The mixture A₄B₃C₃ in a one-dimensional trap, with contact forces

Four bosons A of mass 1, three bosons B of mass 3 and three bosons C of mass 1 move in ℝ, each with p²/2m + ½mx² (ħ = ω = 1). A pair at distance r has V = −0.5δ(r) for AA, V = −0.5δ(r) for AB, V = −δ(r) for AC, V = 0.5δ(r) for BB, V = −0.5δ(r) for BC and V = −0.25δ(r) for CC. E is the ground-state energy.

Bounds, including those on the pairs' levels, are rounded outwards (lower ones down, upper ones up). The gap and percentages come from the printed numbers.

The total mass is 4 + 9 + 3 = 16. Post's identity makes H − 1/2 a sum of pair terms ½wp² + ½kr² + V, with k = mm′/16 and w = (m + m′)²/(16mm′). For gδ(r) the lowest level is η√(wk), where 2Γ(¾ − η/2)/Γ(¼ − η/2) = −γ and γ = g/(w³k)^¼.
pair | number | k | w | √(wk) | γ | η | level ≥
AA | 6 | 1/16 | 1/4 | 0.1250 | −2.82843 | −3.9695 | −0.4962
AB | 12 | 3/16 | 1/3 | 0.2500 | −1.73205 | −1.4265 | −0.3567
AC | 12 | 1/16 | 1/4 | 0.1250 | −5.65685 | −15.9922 | −1.9991
BB | 3 | 9/16 | 1/4 | 0.3750 | 1.633 | 1.0277 | 0.3853
BC | 9 | 3/16 | 1/3 | 0.2500 | −1.73205 | −1.4265 | −0.3567
CC | 3 | 1/16 | 1/4 | 0.1250 | −1.4142 | −0.8993 | −0.1125
So E ≥ 0.5 − 6 × 0.4962 − 12 × 0.3567 − 12 × 1.9991 + 3 × 0.3853 − 9 × 0.3567 − 3 × 0.1125 = −33.1387.

The internal kinetic energy of A₄, B₃ and C₃ can be reshared, since any normalized mix of pᵢ − P/N, pⱼ − P′/N′ and two species' relative momentum is conjugate to r, with P and P′ their total momenta. A share s from N bosons of total mass M gives like pairs w = 4s/M, and n unlike pairs √w = Σ√(s(N − 1)²/Mn) + √((M + M′)²/16MM′n). A gives 0.273 (was 1/4) to AA, 0.245 (was 9/16) to AB and 0.482 (was 3/16) to AC; B gives 0.539 (was 1/4) to AB, 0.079 (was 9/16) to BB and 0.382 (was 3/16) to BC; C gives 0.659 (was 1/4) to AC, 0.237 (was 9/16) to BC and 0.104 (was 3/16) to CC (0.13 s to optimize).
pair | w, rounded down | √(wk) | γ | η | level ≥
AA | 0.273 × 1 ≥ 0.27300 | 0.13062 | −2.647756 | −3.47075 | −0.4534
AB | [√(0.245 × 3/16) + √(0.539 × 1/27) + √(169/6912)]² ≥ 0.26213 | 0.2217 | −2.0741 | −2.0969 | −0.4649
AC | [√(0.482 × 3/16) + √(0.659 × 1/9) + √(49/2304)]² ≥ 0.51416 | 0.17926 | −3.293869 | −5.40206 | −0.9684
BB | 0.079 × 4/9 ≥ 0.035111 | 0.14053 | 7.118 | 1.35159 | 0.1899
BC | [√(0.382 × 4/81) + √(0.237 × 4/27) + √(1/27)]² ≥ 0.26747 | 0.223943 | −2.0429765 | −2.031342 | −0.4550
CC | 0.104 × 4/3 ≥ 0.13866 | 0.09309 | −2.20043 | −2.3723 | −0.2209
Now E ≥ 0.5 − 6 × 0.4534 − 12 × 0.4649 − 12 × 0.9684 + 3 × 0.1899 − 9 × 0.4550 − 3 × 0.2209 = −23.6080.

From above take exp(−½Σar²), with a = 0.56 for AA, 0.97 for AB, 0.85 for AC, 0.48 for BB, 0.97 for BC and 0.43 for CC. A pair has ⟨r²⟩ = (1/2)R and ⟨δ⟩ = 1/√(πR), where R is its resistance in a network of conductances a. Modes within A have stiffness 4 × 0.56 + 3 × 0.97 + 3 × 0.85 = 7.7, within B have stiffness 4 × 0.97 + 3 × 0.48 + 3 × 0.97 = 8.23 and within C have stiffness 4 × 0.85 + 3 × 0.97 + 3 × 0.43 = 7.6. Energies are rounded up.
pair | R | (1/4)a(1/m + 1/m′) | (1/4)kR | ⟨V⟩ | all such pairs
AA | 2/7.7 ≈ 0.2597 | 0.2800 | 0.0041 | −0.5535 | −1.6164
AB | (3/4)/7.7 + (2/3)/8.23 + 1/16.34 ≈ 0.2396 | 0.3234 | 0.0113 | −0.5763 | −2.8992
AC | (3/4)/7.7 + (2/3)/7.6 + 1/15.189 ≈ 0.25096 | 0.4250 | 0.0040 | −1.1262 | −8.3664
BB | 2/8.23 ≈ 0.2430 | 0.0800 | 0.0342 | 0.5723 | 2.0595
BC | (2/3)/8.23 + (2/3)/7.6 + 1/14.17 ≈ 0.2393 | 0.3234 | 0.0113 | −0.5766 | −2.1771
CC | 2/7.6 ≈ 0.2632 | 0.2150 | 0.0042 | −0.2749 | −0.1671
With the centre of mass, E ≤ −12.6667.

So −23.6080 ≤ E ≤ −12.6667. The gap 10.9413 is 35% of the trial state's Σ|⟨V⟩| = 31.5, and resharing closed 47% of Post's. Gaussians of the unrounded widths overshoot the reshared levels by totals of 1.0006 for AA, 2.0810 for AB, 4.3007 for AC, 1.3582 for BB, 1.5220 for BC and 0.2458 for CC, leaving 0.4330 for the trial state's extra kinetic energy and rounding. Attraction wins, as E is below the free 5. Without the trap this state has internal energy −13.591 or less, so some of the atoms bind by themselves.

Changing only AB gives:
V for AB | A's share to AB | Post | reshared | upper
0.5δ(r) | 0.026 | −25.727 | −13.211 | −2.521
−0.25δ(r) | 0.11 | −29.434 | −18.262 | −9.468
−δ(r) | 0.466 | −46.798 | −37.250 | −20.666